Two-sided bounds on the lowest M = 0⁺ level of a two-dimensional D⁻ centre with masses 1.2 : 1

Particles 1 and 2 are electrons from different bands, with masses 1.2 and 1, and 3 is a fixed donor. They move in a continuous plane with parabolic bands and 1/r potentials. With ħ = e²/ε = 1,
H = p₁²/2.4 + p₂²/2 − 1/r₁ − 1/r₂ + 1/r₁₂,
where r₁ and r₂ are measured from particle 3.
The M = 0⁺ sector has angular momentum 0 and even parity under reflection. Its continuum starts at E∞ = −2.4, the 1s energy of the neutral donor (1, 3). Enclose its lowest level E₁, relative to the binding energy B₁ = E∞ − E₁.

Bounds and the final range are rounded outwards (lower ends down, upper ends up). Gaps, shortfalls and percentages come from the printed numbers, unless stated otherwise.

Dropping the repulsion. Removing the positive term 1/r₁₂ lowers every level and leaves the hydrogenic energies −0.6/(n₁ − ½)² − 0.5/(n₂ − ½)², of which those with both particles above 1s lie in the continuum. So E₁ ≥ −4.4000 (1s1s), E₂ ≥ −2.6223 (1s2s) and E₃ ≥ −2.4800 (1s3s). Particle 1's orbital is named first. The radial functions begin 1s ∝ exp(−2.4r₁), 1s ∝ exp(−2r₂), 2s ∝ (1 − (4/3)r₂) exp(−(2/3)r₂) and 3s ∝ (1 − 1.6r₂ + 0.32r₂²) exp(−0.4r₂).

Bazley's projection. Part of the repulsion can be put back: summed over the lowest j of these states, Cauchy–Schwarz gives 1/r₁₂ ≥ Σ |m⟩(D⁻¹)ₘₙ⟨n| with Dₘₙ = ⟨m|r₁₂|n⟩. For 1s1s, 1s2s and 1s3s,
D ≈ [0.677, −0.141, −0.0595; −0.141, 3.53, −1.11; −0.0595, −1.11, 9.51],
D⁻¹ ≈ [1.49, 0.0649, 0.0169; 0.0649, 0.297, 0.0351; 0.0169, 0.0351, 0.109],
whose diagonal keeps 58%, 75% and 73% of their mean repulsions 2.57, 0.395 and 0.149. Adding such a matrix, unrounded, to the j energies and diagonalizing gives the bounds below. States left out keep their energies, and are named in brackets where they set a bound.
j | up to | E₁ ≥ | E₂ ≥
1 | 1s1s | −2.9230 | −2.6223 (1s2s)
2 | 1s2s | −2.9167 | −2.4800 (1s3s)
3 | 1s3s | −2.9154 | −2.4409 (1s4s)
4 | 1s4s | −2.9150 | −2.4247 (1s5s)
5 | 1s5s | −2.9148 | −2.4166 (1s6s)

Temple and Lehmann. Take the bound on E₂ as ρ = −2.4166. No level lies between E₁ and ρ, so (H − E₁)(H + 2.4166) ≥ 0. Any ψ with ⟨H⟩ < −2.4166 and variance σ² then gives E₁ ≥ ⟨H⟩ − σ²/(−2.4166 − ⟨H⟩). Temple's bound uses the lowest Rayleigh–Ritz function, and Lehmann's the function that maximizes the right-hand side, among
ψ = P(Ω) exp(−2.4r₁ − 1.4r₂) + P(Ω − 1) exp(−1.6r₁ − 2r₂) + P(Ω − 1) exp(−5.3r₁ − 5.3r₂),
where each P(n) is a polynomial of degree n in r₁, r₂, r₁₂ (absent for n < 0). In a plane 1/r isn't square-integrable, so ‖Hψ‖ is finite only if the poles cancel. P is therefore restricted so that each term has the logarithmic slopes −2.4 in r₁, −2 in r₂ and 12/11 in r₁₂ at every contact where it doesn't vanish. The first that qualifies is, to three digits,
(1 − 0.6r₂ + 1.09r₁₂ − 0.655r₂r₁₂) exp(−2.4r₁ − 1.4r₂).
For φ = exp(−2.4r₁ − 1.4r₂), with θᵢ the angle at particle i,
Hφ/φ ≈ −3.38 − 0.3/r₂ + 1/r₁₂,
[H, r₁₂]φ/φ ≈ −0.917/r₁₂ + 2 cos θ₁ + 1.4 cos θ₂,
so a factor 1 + 1.09r₁₂ cancels φ's pole at r₁₂ = 0. The table gives the Ritz upper bound, that function's variance, the two lower bounds, and the gap from Lehmann to Ritz.
Ω | terms | Ritz | σ² | Temple | Lehmann | gap/B₁ | seconds
2 | 2 | −2.37 | 0.962 | – | – | – | 0.03
3 | 12 | −2.501 | 0.118 | −3.9 | −3.44 | 8.7 | 0.1
4 | 38 | −2.507 | 0.00473 | −2.560 | −2.532 | 0.23 | 0.2
5 | 80 | −2.5082 | 8.23e-4 | −2.5172 | −2.5124 | 0.039 | 0.5
6 | 141 | −2.5082 | 2.32e-4 | −2.5108 | −2.5096 | 0.013 | 1
7 | 224 | −2.508238 | 1.07e-4 | −2.5095 | −2.50886 | 0.0057 | 3
Up to Ω = 2 the Ritz value exceeds −2.4166, so no lower bound is given. Interval arithmetic certifies −2.50886 ≤ E₁ ≤ −2.508238, and the upper bound gives the scale B₁ ≈ 0.1082.

Lehmann's bound on E₁ at Ω = 5, with other proved values of ρ, each rounded down, and its shortfall from the upper bound −2.508238:
level that ρ bounds, and how | ρ | E₁ ≥ | shortfall/B₁
E₂, Bazley, j = 2 | −2.48 | −2.5219 | 0.13
E₂, as above | −2.4166 | −2.5124 | 0.038

Uncertified moments of three trial functions for E₁:
function | Ritz, Ω = 3 | Lehmann, Ω = 3 | Ritz, Ω = 7
⟨r₁⟩ | 0.5476 | 0.5265 | 0.5435
⟨r₂⟩ | 1.243 | 1.634 | 1.280
⟨r₁₂⟩ | 1.494 | 1.843 | 1.528
⟨1/r₁₂⟩ | 1.157 | 0.9677 | 1.161

What mattered for E₁. With the space at Ω = 5 restricted in one way at a time, the unrounded bounds lie this far from the unrounded Ritz value at Ω = 7, in units of B₁:
restriction | terms | Ritz above | Lehmann below
full space | 80 | 3.6e-4 | 0.038
without exp(−1.6r₁ − 2r₂) | 59 | 8.9e-4 | 0.060
without exp(−5.3r₁ − 5.3r₂) | 60 | 0.0036 | 1.3
Lifting the cusp conditions, at the price of an infinite variance, takes the Ritz excess from 0.067 to 0.0051 at Ω = 3 (40 terms), from 0.0032 to 9.7e-4 at Ω = 4 (75 terms) and from 3.6e-4 to 1.5e-4 at Ω = 5 (126 terms).

Bazley's slack. At j = 5, with an eigenvector of about 0.993 1s1s − 0.11 1s2s − 0.028 1s3s − 0.012 1s4s + …, the bound E₁ ≥ −2.9148 falls short of the best upper bound by 3.8 B₁. By the unrounded bounds, adding the single state 2s2s recovers 0.0096% of the shortfall and 2p2p 0.20%. Adding 2s3s recovers under 0.001%. These gains needn't add, and these states together recover 0.27%.

What follows. Far out, electron 2 feels no net Coulomb force, yet Ω = 3 already proves binding, and B₁ is 4.51% of |E∞|. These bounds don't exclude a second M = 0⁺ level, which would be bound by at most 0.0166. The last 3 columns show how far each lower bound falls short of the best upper one, divided by that level's scale.
k | Bₖ | no repulsion | Bazley | Lehmann
1 | 0.108238 to 0.108860 | 17 | 3.8 | 0.0057